Energy bounds for the spin-½ Heisenberg chain with bonds from the substitution A → AB, B → BABB

An infinite chain has spins Sₙ of length ½ (ħ = 1). A bond of type A adds Sₙ·Sₙ₊₁ to H, and one of type B adds −2 Sₙ·Sₙ₊₁. The letters are those of the infinite word that A → AB, B → BABB generates. Bound the ground-state energy per site, e.

Bounds are rounded outwards (lower ones down, upper ones up). Gaps come from the printed bounds.

The word begins ABBABBBABBABBABBBABBBABB. The letter counts transform by [[1, 1], [1, 3]], with leading eigenvalue 2 + √2, so A and B have frequencies (2 − √2)/2 and √2/2. Counting longer words in the substituted ones gives theirs likewise. Share each term equally among the windows of three spins that hold it. H is the sum of the windows' operators, so e is at least the mean of their lowest levels.

bonds | frequency | operator | lowest level
AB | (2 − √2)/2 | 0.5 S₁·S₂ − S₂·S₃ | (1 − 2√7)/8 ≈ −0.5364
BA | (2 − √2)/2 | −S₁·S₂ + 0.5 S₂·S₃ | (1 − 2√7)/8 ≈ −0.5364
BB | −1 + √2 | −S₁·S₂ − S₂·S₃ | −0.5

So e ≥ −0.5214.

On four spins equal shares give −0.5128. Shares may depend on the word, if they still add up along the chain. These optimized and rounded ones do better:

bonds | frequency | operator | lowest level
ABB | (2 − √2)/2 | 0.5 S₁·S₂ − 1.5 S₂·S₃ − 0.5 S₃·S₄ | −0.7632
BAB | (2 − √2)/2 | 0 | 0
BBA | (2 − √2)/2 | −0.5 S₁·S₂ − 1.5 S₂·S₃ + 0.5 S₃·S₄ | −0.7632
BBB | (−4 + 3√2)/2 | −0.5 S₁·S₂ − S₂·S₃ − 0.5 S₃·S₄ | −0.5

So e ≥ −0.5078.

On five spins equal shares give −0.5066. These optimized and rounded ones do better:

bonds | frequency | operator | lowest level
ABBA | 3 − 2√2 | 0.25 S₁·S₂ − 0.75 S₂·S₃ − 0.75 S₃·S₄ + 0.25 S₄·S₅ | −0.6395
ABBB | (−4 + 3√2)/2 | 0.25 S₁·S₂ − S₂·S₃ − 0.75 S₃·S₄ | −0.5616
BABB | (2 − √2)/2 | −0.5 S₁·S₂ + 0.25 S₂·S₃ − 0.5 S₃·S₄ − 0.25 S₄·S₅ | −0.4368
BBAB | (2 − √2)/2 | −0.25 S₁·S₂ − 0.5 S₂·S₃ + 0.25 S₃·S₄ − 0.5 S₄·S₅ | −0.4368
BBBA | (−4 + 3√2)/2 | −0.75 S₂·S₃ − S₃·S₄ + 0.25 S₄·S₅ | −0.5616

So e ≥ −0.5019.

From above, cut the chain into blocks in symmetrized ground states, so that cut bonds average to zero. For example, open blocks have ground energies −0.750 for A, −0.500 for B, −1.545 for ABB, −1.541 for BAB and −1.500 for BBB. Optimized cuts give e ≤ −0.301 for blocks of up to 2 spins, −0.386 for 4, −0.424 for 6, −0.439 for 8, −0.448 for 10, −0.455 for 12 and −0.459 for 14. With up to six, the main blocks are BBABB (36% of the spins), ABBBA (26%) and BABBA (18%). After 5 substitutions A and B become blocks of 232 and 560 spins that tile the chain with the frequencies of A and B. On them, matrix-product states of bond dimension 16 have energies of at most −112.32 and −271.52, so the mean energy over the mean length gives e ≤ −0.4847.

In the optimized lower bounds below, each window may pass to the next any operator on their common spins, which can beat the shares printed above. A gap is the distance to −0.4847, as a fraction of |e| ≈ 0.4847.

spins | words | equal shares | gap | optimized | gap | time
3 | 3 | −0.5214 | 7.6% | −0.5214 | 7.6% | 0.09 s
4 | 4 | −0.5128 | 5.8% | −0.5076 | 4.7% | 0.1 s
5 | 5 | −0.5066 | 4.5% | −0.5012 | 3.4% | 0.3 s
6 | 6 | −0.506 | 4.4% | −0.500 | 3.2% | 0.4 s
7 | 7 | −0.501 | 3.4% | −0.4938 | 1.9% | 0.7 s
8 | 9 | −0.499 | 3.0% | −0.4914 | 1.4% | 3 s

Hence −0.4914 ≤ e ≤ −0.4847. The lower bound comes from the optimized windows of eight spins in this table, by a separate certificate that is not printed.